From DQ towards DQG, one inequality at a time: nitrogen trifluoride (NF₃) with N–F1 at 2 Å, (6e, 6o)

The model geometry is C3v, with these bond lengths in Å: each N–F 1.35. Angle: F1–N–F2 102°. From there N–F1 is set to 2 Å, the pieces moving rigidly. H is the Coulomb Hamiltonian of 6 electrons in the 6 natural orbitals of a ¹A′ CASSCF/cc-pVDZ solution, with 14 inner orbitals (9 a′, 5 a″) kept full. This finite model is defined by its integrals in double precision, and its lower bounds say nothing about the continuum.

Orbitals (Cs labels; main atomic weights):
1 (a′): σ(N–F2, N–F3); F2/F3 2p 58%, N 2p 39%
2 (a″): σ(N–F2, N–F3); F2/F3 2p 68%, N 2p 31%
3 (a′): σ(N–F1); F1 2p 56%, N 2p 41%
4 (a′): σ*(N–F1); N 2p 50%, F1 2p 42%
5 (a′): σ*(N–F2, N–F3); N 2p 40%, F2/F3 2p 36%
6 (a″): σ*(N–F2, N–F3); N 2p 59%, F2/F3 2p 30%

The determinant Φ with occupations |222000⟩ lies at −352.4159 hartree. E is H's lowest singlet eigenvalue, in millihartree (mEh) from there, and −E will be called the correlation energy. Starting from the DQ lower bound, how much does each short violated inequality of type G buy?

Energy bounds are rounded outwards (lower ones down, upper ones up). The gaps and percentages that follow come from the printed numbers.

⟨H⟩ is linear in the one- and two-electron density matrices (the moments), so its minimum under conditions that every state obeys is a lower bound, here certified in interval arithmetic. The minimizing moments are called the optimum. With annihilators a, occupations n = a†a and their total N, ⟨B†B⟩ ≥ 0 for any linear combination B of monomials aa (D), a†a† (Q) or a†a (G). The moments are spin-invariant, and obey the sum rules ⟨X(N − 6)⟩ = ⟨XS_z⟩ = 0 for X = 1 or a†a.

Full CI (95 ¹A′ functions) gives a state Ψ with the leading weights |222000⟩ 0.770, |220200⟩ 0.186, |112011⟩ 0.015, |022020⟩ 0.0069, |202002⟩ 0.0053, |202020⟩ 0.0036 and occupations 1.957, 1.957, 1.608, 0.392, 0.048, 0.038. Ψ proves E ≤ −211.45 and is numerically exact, so a lower bound's gap to that is its own slack. DQ gives E ≥ −458.6, a gap of 117% of the correlation energy, and DQG gives E ≥ −217.71 (3.0%, in 0.2 s). Each step below finds a few monomials that expose a violation in the last optimum, imposes the condition on all their combinations (a small block of its matrix), and minimizes again. Progress is given as a share of the way from DQ to DQG. Moments are uncertified, and those of the DQ optimum include the occupations 1.841, 1.838, 1.575, 0.425, 0.159, 0.162.

Step 1. The optimum violates G on orbitals 1 [σ(N–F2, N–F3)], 3 [σ(N–F1)], 4 [σ*(N–F1)] and 5 [σ*(N–F2, N–F3)]. Take B₁ = a†₄↓a₃↓, B₂ = a†₃↑a₄↑ and B₃ = a†₁↑a₅↑.
rounded mean of | Ψ | DQ
B₁†B₁ = n₃↓(1−n₄↓) = n₃↓ − n₃↓n₄↓ | 0.803 | 0.787
B₂†B₂ = (1−n₃↑)n₄↑ = n₄↑ − n₃↑n₄↑ | 0.195 | 0.212
B₃†B₃ = (1−n₁↑)n₅↑ = n₅↑ − n₁↑n₅↑ | 0.015 | 0.080
B₁†B₂ = a†₃↓a₄↓a†₃↑a₄↑ = a†₃↑a†₃↓a₄↓a₄↑ | −0.394 | −0.404
B₁†B₃ = a†₃↓a₄↓a†₁↑a₅↑ = −a†₁↑a†₃↓a₅↑a₄↓ | 0.022 | 0.232
B₂†B₃ = a†₄↑a₃↑a†₁↑a₅↑ = −a†₁↑a†₄↑a₅↑a₃↑ | −0.013 | 0.043
For B = B₁ + B₂ − B₃, the last column gives ⟨B†B⟩ = 0.787 + 0.212 + 0.080 − 2×0.404 − 2×0.232 − 2×0.043 = −0.279, against 0.207 in Ψ. Then E ≥ −432.3, up by 26.3, and 11% of the way.

Step 2. The optimum violates G on orbitals 1 [σ(N–F2, N–F3)], 3 [σ(N–F1)], 4 [σ*(N–F1)] and 5 [σ*(N–F2, N–F3)]. Take B₁ = a†₄↑a₃↑, B₂ = a†₃↓a₄↓ and B₃ = a†₁↑a₅↑.
rounded mean of | Ψ | after step 1
B₁†B₁ = n₃↑(1−n₄↑) = n₃↑ − n₃↑n₄↑ | 0.803 | 0.776
B₂†B₂ = (1−n₃↓)n₄↓ = n₄↓ − n₃↓n₄↓ | 0.195 | 0.224
B₃†B₃ = (1−n₁↑)n₅↑ = n₅↑ − n₁↑n₅↑ | 0.015 | 0.084
B₁†B₂ = a†₃↑a₄↑a†₃↓a₄↓ = a†₃↑a†₃↓a₄↓a₄↑ | −0.394 | −0.343
B₁†B₃ = a†₃↑a₄↑a†₁↑a₅↑ = −a†₁↑a†₃↑a₅↑a₄↑ | 0.001 | 0.239
B₂†B₃ = a†₄↓a₃↓a†₁↑a₅↑ = −a†₁↑a†₄↓a₅↑a₃↓ | −0.001 | 0.081
For B = B₁ + B₂ − B₃, the last column gives ⟨B†B⟩ = 0.776 + 0.224 + 0.084 − 2×0.343 − 2×0.239 − 2×0.081 = −0.242, against 0.225 in Ψ. Then E ≥ −416.6, up by 15.7, and 17% of the way.

Step 3. The optimum violates G on orbitals 2 [σ(N–F2, N–F3)], 3 [σ(N–F1)], 4 [σ*(N–F1)] and 6 [σ*(N–F2, N–F3)]. Take B₁ = a†₄↓a₃↓, B₂ = a†₃↑a₄↑ and B₃ = a†₂↑a₆↑.
rounded mean of | Ψ | after step 2
B₁†B₁ = n₃↓(1−n₄↓) = n₃↓ − n₃↓n₄↓ | 0.803 | 0.809
B₂†B₂ = (1−n₃↑)n₄↑ = n₄↑ − n₃↑n₄↑ | 0.195 | 0.191
B₃†B₃ = (1−n₂↑)n₆↑ = n₆↑ − n₂↑n₆↑ | 0.013 | 0.080
B₁†B₂ = a†₃↓a₄↓a†₃↑a₄↑ = a†₃↑a†₃↓a₄↓a₄↑ | −0.394 | −0.333
B₁†B₃ = a†₃↓a₄↓a†₂↑a₆↑ = −a†₂↑a†₃↓a₆↑a₄↓ | −0.019 | −0.284
B₂†B₃ = a†₄↑a₃↑a†₂↑a₆↑ = −a†₂↑a†₄↑a₆↑a₃↑ | 0.012 | −0.034
For B = B₁ + B₂ + B₃, the last column gives ⟨B†B⟩ = 0.809 + 0.191 + 0.080 − 2×0.333 − 2×0.284 − 2×0.034 = −0.222, against 0.209 in Ψ. Then E ≥ −400.0, up by 16.6, and 24% of the way.

Step 4. The optimum violates G on orbitals 2 [σ(N–F2, N–F3)], 3 [σ(N–F1)], 4 [σ*(N–F1)] and 6 [σ*(N–F2, N–F3)]. Take B₁ = a†₄↑a₃↑, B₂ = a†₃↓a₄↓ and B₃ = a†₂↑a₆↑.
rounded mean of | Ψ | after step 3
B₁†B₁ = n₃↑(1−n₄↑) = n₃↑ − n₃↑n₄↑ | 0.803 | 0.805
B₂†B₂ = (1−n₃↓)n₄↓ = n₄↓ − n₃↓n₄↓ | 0.195 | 0.195
B₃†B₃ = (1−n₂↑)n₆↑ = n₆↑ − n₂↑n₆↑ | 0.013 | 0.085
B₁†B₂ = a†₃↑a₄↑a†₃↓a₄↓ = a†₃↑a†₃↓a₄↓a₄↑ | −0.394 | −0.281
B₁†B₃ = a†₃↑a₄↑a†₂↑a₆↑ = −a†₂↑a†₃↑a₆↑a₄↑ | −0.002 | −0.247
B₂†B₃ = a†₄↓a₃↓a†₂↑a₆↑ = −a†₂↑a†₄↓a₆↑a₃↓ | 0.002 | −0.087
For B = B₁ + 2B₂ + 2B₃, the last column gives ⟨B†B⟩ = 0.805 + 4×0.195 + 4×0.085 − 4×0.281 − 4×0.247 − 8×0.087 = −0.883, against 0.067 in Ψ. Then E ≥ −389.1, up by 10.9, and 29% of the way.

Step 5. The optimum violates G on orbitals 1, 2 [σ(N–F2, N–F3)] and 5, 6 [σ*(N–F2, N–F3)]. Take B₁ = a†₆↑a₂↑, B₂ = a†₆↓a₂↓ and B₃ = a†₁↑a₅↑.
rounded mean of | Ψ | after step 4
B₁†B₁ = n₂↑(1−n₆↑) = n₂↑ − n₂↑n₆↑ | 0.973 | 0.918
B₂†B₂ = n₂↓(1−n₆↓) = n₂↓ − n₂↓n₆↓ | 0.973 | 0.918
B₃†B₃ = (1−n₁↑)n₅↑ = n₅↑ − n₁↑n₅↑ | 0.015 | 0.080
B₁†B₂ = a†₂↑a₆↑a†₆↓a₂↓ = −a†₂↑a†₆↓a₆↑a₂↓ | 0.002 | 0.003
B₁†B₃ = a†₂↑a₆↑a†₁↑a₅↑ = a†₁↑a†₂↑a₆↑a₅↑ | 0.011 | 0.269
B₂†B₃ = a†₂↓a₆↓a†₁↑a₅↑ = a†₁↑a†₂↓a₆↓a₅↑ | 0.072 | 0.264
For B = B₁ + B₂ − 3B₃, the last column gives ⟨B†B⟩ = 0.918 + 0.918 + 9×0.080 + 2×0.003 − 6×0.269 − 6×0.264 = −0.636, against 1.587 in Ψ. Then E ≥ −370.2, up by 18.9, and 37% of the way.

Step 6. The optimum violates G on orbitals 2 [σ(N–F2, N–F3)], 3 [σ(N–F1)], 4 [σ*(N–F1)] and 6 [σ*(N–F2, N–F3)]. Take B₁ = a†₆↓a₂↓, B₂ = a†₄↓a₃↓ and B₃ = a†₂↑a₆↑.
rounded mean of | Ψ | after step 5
B₁†B₁ = n₂↓(1−n₆↓) = n₂↓ − n₂↓n₆↓ | 0.973 | 0.921
B₂†B₂ = n₃↓(1−n₄↓) = n₃↓ − n₃↓n₄↓ | 0.803 | 0.819
B₃†B₃ = (1−n₂↑)n₆↑ = n₆↑ − n₂↑n₆↑ | 0.013 | 0.079
B₁†B₂ = a†₂↓a₆↓a†₄↓a₃↓ = −a†₂↓a†₄↓a₆↓a₃↓ | 0.012 | 0.021
B₁†B₃ = a†₂↓a₆↓a†₂↑a₆↑ = a†₂↑a†₂↓a₆↓a₆↑ | −0.081 | −0.264
B₂†B₃ = a†₃↓a₄↓a†₂↑a₆↑ = −a†₂↑a†₃↓a₆↑a₄↓ | −0.019 | −0.217
For B = B₁ + B₂ + 3B₃, the last column gives ⟨B†B⟩ = 0.921 + 0.819 + 9×0.079 + 2×0.021 − 6×0.264 − 6×0.217 = −0.393, against 1.317 in Ψ. Then E ≥ −364.4, up by 5.8, and 39% of the way.

Step 7. The optimum violates G on orbitals 2 [σ(N–F2, N–F3)], 3 [σ(N–F1)], 4 [σ*(N–F1)] and 6 [σ*(N–F2, N–F3)]. Take B₁ = a†₆↑a₃↓ and B₂ = a†₂↑a₄↓.
rounded mean of | Ψ | after step 6
B₁†B₁ = n₃↓(1−n₆↑) = n₃↓ − n₃↓n₆↑ | 0.789 | 0.766
B₂†B₂ = (1−n₂↑)n₄↓ = n₄↓ − n₂↑n₄↓ | 0.004 | 0.017
B₁†B₂ = a†₃↓a₆↑a†₂↑a₄↓ = a†₂↑a†₃↓a₆↑a₄↓ | 0.019 | 0.179
In the last column the cross term's size exceeds the Cauchy–Schwarz limit √(0.766×0.017) = 0.114. For B = B₁ − 3B₂, ⟨B†B⟩ = 0.766 + 9×0.017 − 6×0.179 = −0.155, against 0.711 in Ψ. Then E ≥ −363.8, up by 0.6, and 39% of the way.

Step 8. The optimum violates G on orbitals 3 [σ(N–F1)], 4 [σ*(N–F1)] and 6 [σ*(N–F2, N–F3)]. Take B₁ = a†₃↑a₆↓ and B₂ = a†₄↑a₆↓.
rounded mean of | Ψ | after step 7
B₁†B₁ = (1−n₃↑)n₆↓ = n₆↓ − n₃↑n₆↓ | 0.004 | 0.042
B₂†B₂ = (1−n₄↑)n₆↓ = n₆↓ − n₄↑n₆↓ | 0.015 | 0.000
B₁†B₂ = −n₆↓a†₄↑a₃↑ | 0.000 | 0.036
In the last column B₂ has a mean square of about zero, which by Cauchy–Schwarz leaves no room for such a cross term. For B = B₁ − B₂, ⟨B†B⟩ = 0.042 + 0.000 − 2×0.036 = −0.030, against 0.019 in Ψ. Then E ≥ −362.4, up by 1.4, and 40% of the way.

Step 9. The optimum violates G on orbitals 5, 6 [σ*(N–F2, N–F3)]. Take B₁ = a†₆↓a₅↓ and B₂ = a†₅↑a₆↑.
rounded mean of | Ψ | after step 8
B₁†B₁ = n₅↓(1−n₆↓) = n₅↓ − n₅↓n₆↓ | 0.023 | 0.011
B₂†B₂ = (1−n₅↑)n₆↑ = n₆↑ − n₅↑n₆↑ | 0.018 | −0.002
B₁†B₂ = a†₅↓a₆↓a†₅↑a₆↑ = a†₅↑a†₅↓a₆↓a₆↑ | 0.009 | 0.025
The last column's −0.002 for B₂ is already impossible, and the cross term makes it worse. For B = B₁ − B₂, ⟨B†B⟩ = 0.011 − 0.002 − 2×0.025 = −0.041, against 0.023 in Ψ. Then E ≥ −361.4, up by 1.0, and 40% of the way.

Step 10. The optimum violates G on orbitals 1 [σ(N–F2, N–F3)], 3 [σ(N–F1)], 4 [σ*(N–F1)] and 5 [σ*(N–F2, N–F3)]. Take B₁ = a†₅↓a₁↓, B₂ = a†₄↓a₃↓ and B₃ = a†₁↑a₅↑.
rounded mean of | Ψ | after step 9
B₁†B₁ = n₁↓(1−n₅↓) = n₁↓ − n₁↓n₅↓ | 0.970 | 0.917
B₂†B₂ = n₃↓(1−n₄↓) = n₃↓ − n₃↓n₄↓ | 0.803 | 0.808
B₃†B₃ = (1−n₁↑)n₅↑ = n₅↑ − n₁↑n₅↑ | 0.015 | 0.082
B₁†B₂ = a†₁↓a₅↓a†₄↓a₃↓ = −a†₁↓a†₄↓a₅↓a₃↓ | −0.013 | −0.023
B₁†B₃ = a†₁↓a₅↓a†₁↑a₅↑ = a†₁↑a†₁↓a₅↓a₅↑ | −0.092 | −0.235
B₂†B₃ = a†₃↓a₄↓a†₁↑a₅↑ = −a†₁↑a†₃↓a₅↑a₄↓ | 0.022 | 0.217
For B = B₁ − B₂ + 3B₃, the last column gives ⟨B†B⟩ = 0.917 + 0.808 + 9×0.082 + 2×0.023 − 6×0.235 − 6×0.217 = −0.203, against 1.250 in Ψ. Then E ≥ −358.1, up by 3.3, and 42% of the way.

Some later steps, taken in the same way:
step | type | the block's lowest eigenvalue | E ≥ | of the way | gap over −E
15 | G | −0.015 | −351.5 | 44% | 66%
20 | G | −0.011 | −348.0 | 46% | 65%
30 | G | −0.0063 | −345.9 | 47% | 64%
40 | G | −0.00084 | −344.1 | 48% | 63%

At step 10, withdrawing the block of step 1, 2, 3, 4, 5, 6, 7, 8, 9 or 10 would cost 7.2, 17.2, 4.2, 13.8, 18.0, 7.7, under 0.1, 0.1, 1.9 or 3.3 mEh. After step 40, the whole matrix still has an eigenvalue of −0.53 in G.